An exciton in a dielectric quantum well

Both carriers lie in the midplane of a slab of width L = 4, with 4 times its surroundings' permittivity, so v = 1/r + 2Σ 0.6ⁿ/√(r² + 16n²) over n ≥ 1. In excitonic units the relative motion in the continuum plane has H = −½∇² + V, with V = −v. Enclose E, the lowest level with angular momentum m = 1.

Bounds are rounded outwards (lower ones down, upper ones up), and coefficients so as to lower each tangent and raise the parabola. Gaps and percentages come from the printed numbers.

On radial functions, with measure r dr, H = −½(d²/dr² + (1/r)d/dr) + 0.5/r² + V. Near 0, v ≈ 1/r + 0.4581, and far out v ≈ 4/r − 240/r³. Since V ≥ −4/r, the Coulomb level with no nodes, n = 3/2, gives E ≥ −4²/(2·1.5²) = −32/9. V is convex in 1/r, so it lies above its tangent at r = 2, −0.363 − 1.121/r. Hence E ≥ −0.363 − 1.121²/(2·1.5²) ≥ −0.643. V is concave in r², so it lies below the parabola −0.94 + 0.02406r² that touches at r = 3. Its frequency is ω = √0.04812, so E ≤ −0.94 + 2ω ≤ −0.501.

The positive function ψ = r (r + 8.9)^(4.005) exp(−(67/60)r) has
  Hψ/ψ = V − 4489/7200 + 1/r + 5.14725/(r + 8.9) − 6.0175125/(r + 8.9)².
Interval arithmetic shows that this exceeds −0.628 everywhere, so by Barta's theorem E does too.
Some values, each from the unrounded v:
r | r·v | V | tangent | parabola | Hψ/ψ
0.08 | 1.04 | −13.0 | −14.4 | −0.940 | −0.583
0.3 | 1.14 | −3.79 | −4.10 | −0.938 | −0.592
0.6 | 1.27 | −2.12 | −2.23 | −0.931 | −0.603
1 | 1.45 | −1.45 | −1.48 | −0.916 | −0.613
2 | 1.85 | −0.923 | −0.924 | −0.844 | −0.625
3 | 2.17 | −0.724 | −0.737 | −0.723 | −0.624
4 | 2.43 | −0.608 | −0.643 | −0.555 | −0.619
6 | 2.81 | −0.468 | −0.550 | −0.0738 | −0.606
10 | 3.24 | −0.324 | −0.475 | 1.47 | −0.592

Temple's E ≥ ⟨H⟩ − variance/(ρ − ⟨H⟩) needs a floor ρ under all but one level of m = 1. The tangent at r = 4.1, with n = 5/2, gives −0.2261 − 1.529²/(2·2.5²) ≥ −0.4132. That is used as ρ. The trial φ = r (1 + (73/300)r)exp(−0.91r) has Hφ = r (−0.1038 − (604513/6000000)r)exp(−0.91r) + (V + 1/r)φ, so ⟨H⟩ ≈ 0.286223 − 0.906806 = −0.620583, the first term being kinetic, with variance 1.07e-4. Subtracting 1.07e-4/0.207 gives E ≥ −0.6211.

Lehmann's and Ritz's bounds from r (1 + (α − 2/3)r)exp(−αr), with a geometric sequence of α chosen afresh in each row. The moments (uncertified) are Ritz's, and the variance is that of the mixture with the highest Temple bound. Gaps are relative to the binding at the best upper bound.
functions | first α | ratio | ⟨r⟩ | ⟨v⟩ | variance | lower | upper | gap/binding | seconds, given the α
1 | 0.91 | – | 2.60 | 0.907 | 1.1e-4 | −0.62110 | −0.62058 | 8.4e-4 | 0.01
2 | 1 | 1.2 | 2.55 | 0.914 | 4.1e-6 | −0.620836 | −0.620819 | 2.7e-5 | 0.01
3 | 1 | 1.3 | 2.55 | 0.914 | 1.5e-6 | −0.6208306 | −0.6208266 | 6.4e-6 | 0.02
5 | 0.7 | 1.2 | 2.55 | 0.914 | 1.5e-8 | −0.620829104 | −0.620829041 | 1.0e-7 | 0.02

So −0.620829104 ≤ E ≤ −0.620829041. Half of the variance comes from r < 4.5 with one function, and from r < 6.4 with 5. Relative to the binding energy, the earlier lower bounds fall short of the best upper one by 473% (Coulomb), 3.6% (tangent) and 1.2% (Barta).

Varying L:
L | tangent | parabola | lower | upper
1.4 | −1.167 | −0.882 | −1.08669 | −1.08668
2.8 | −0.788 | −0.613 | −0.75126 | −0.75125
4 | −0.643 | −0.501 | −0.62083 | −0.62082
5.6 | −0.534 | −0.412 | −0.52195 | −0.52194
11.2 | −0.3839 | −0.2819 | −0.38127 | −0.38126